Is there a bond in the 2sσ state of BH⁵⁺?

An electron in ℝ³ has H = −½Δ − 5/r_A − 1/r_B in atomic units, with A and B fixed R apart. In ξ = (r_A+r_B)/R and η = (r_B−r_A)/R, the level that becomes 2s in the united atom, 2sσ, has axial angular momentum m = 0, one node in ξ and no node in η. With its energy E(R), does W = E + 5/R have a well, or dip under its limit at infinite R?

Bounds are rounded outwards (lower ones down, upper ones up), with distances after "good to" rounded up. The percentage and the limit on t come from the printed numbers, and are rounded down.

At large R, 2sσ becomes A's n = 2 parabolic state with n₁ = 1, n₂ = 0, at −25/8. There W ≈ −25/8 + 4/R + 3/(5R²) − 6/(25R³) (uncertified), which repels at long range through the charges 1 and 4 of the fragments.

With E = −2p²/R², 2r_Ar_B(H−E) is the sum of X = −∂(ξ²−1)∂ + p²(ξ²−1) − 6Rξ on ξ > 1 and Y = −∂(1−η²)∂ + p²(1−η²) − 4Rη on |η| < 1. X's second eigenvalue α and Y's lowest β grow with p and cancel at the level, so 2sσ lies above a trial energy exactly when α + β > 0 there. On Laguerre and Legendre series, X and Y are diagonal plus a sum of squares. Dropping the squares beyond a cut gives exact floors under α and β, and zeroing the coefficients beyond it gives ceilings. At R = 12.6, cuts at N Laguerre and L Legendre terms give:
N | L | W ≥ | W ≤ | above −25/8?
3 | 4 | −4.585 | −1.809 | undecided
3 | 6 | −3.880 | −2.423 | undecided
3 | 8 | −3.199 | −2.702 | undecided
3 | 10 | −2.875 | −2.786 | yes
3 | 12 | −2.812 | −2.802 | yes
3 | 14 | −2.805 | −2.803 | yes

By the virial theorem the product RE falls as R grows, with slope −⟨−½Δ⟩. So a floor under E at R keeps W ≥ −25/8 inwards as far as (RE + 5)/(−25/8). From R = 15:
E(15) ≥ −3.19, so RW ≥ 15×(−3.19) + 5 = −42.85, good to 13.8.
E(13.8) ≥ −3.2, so RW ≥ 13.8×(−3.2) + 5 = −39.16, good to 12.6.
E(12.6) ≥ −3.21, so RW ≥ 12.6×(−3.21) + 5 = −35.446, good to 11.4.
E(11.4) ≥ −3.21, so RW ≥ 11.4×(−3.21) + 5 = −31.594, good to 10.2.
E(10.2) ≥ −3.22, so RW ≥ 10.2×(−3.22) + 5 = −27.844, good to 9.
E(9) ≥ −3.23, so RW ≥ 9×(−3.23) + 5 = −24.07, good to 7.8.
E(7.8) ≥ −3.25, so RW ≥ 7.8×(−3.25) + 5 = −20.35, good to 6.6.
E(6.6) ≥ −3.27, so RW ≥ 6.6×(−3.27) + 5 = −16.582, good to 5.4.
E(5.4) ≥ −3.3, so RW ≥ 5.4×(−3.3) + 5 = −12.82, good to 4.2.
E(4.2) ≥ −3.34, so RW ≥ 4.2×(−3.34) + 5 = −9.028, good to 2.9.
E(2.9) ≥ −3.41, so RW ≥ 2.9×(−3.41) + 5 = −4.889, good to 1.6.
E(1.6) ≥ −3.58, so RW ≥ 1.6×(−3.58) + 5 = −0.728, good to 0.3.
E(0.3) ≥ −4.17, so RW ≥ 0.3×(−4.17) + 5 = 3.749, which isn't negative.
These 13 steps (0.1 s) prove W ≥ −25/8 for all R ≤ 15. They exclude neither a well above −25/8 nor one beyond 15. The 4/R alone would allow steps of 4/(25/8) ≈ 1.28; the first is 1.2, and the shortest but the last 1.2.

At R = 12.6, E ≤ −3.2007 lies at least 0.0757 under −25/8, which is at least 19% of the repulsion 5/12.6. Multiplying both charges by t and dividing R by t multiplies E by t² and the repulsion by t³, so 2sσ would dip under its limit for t < 0.19.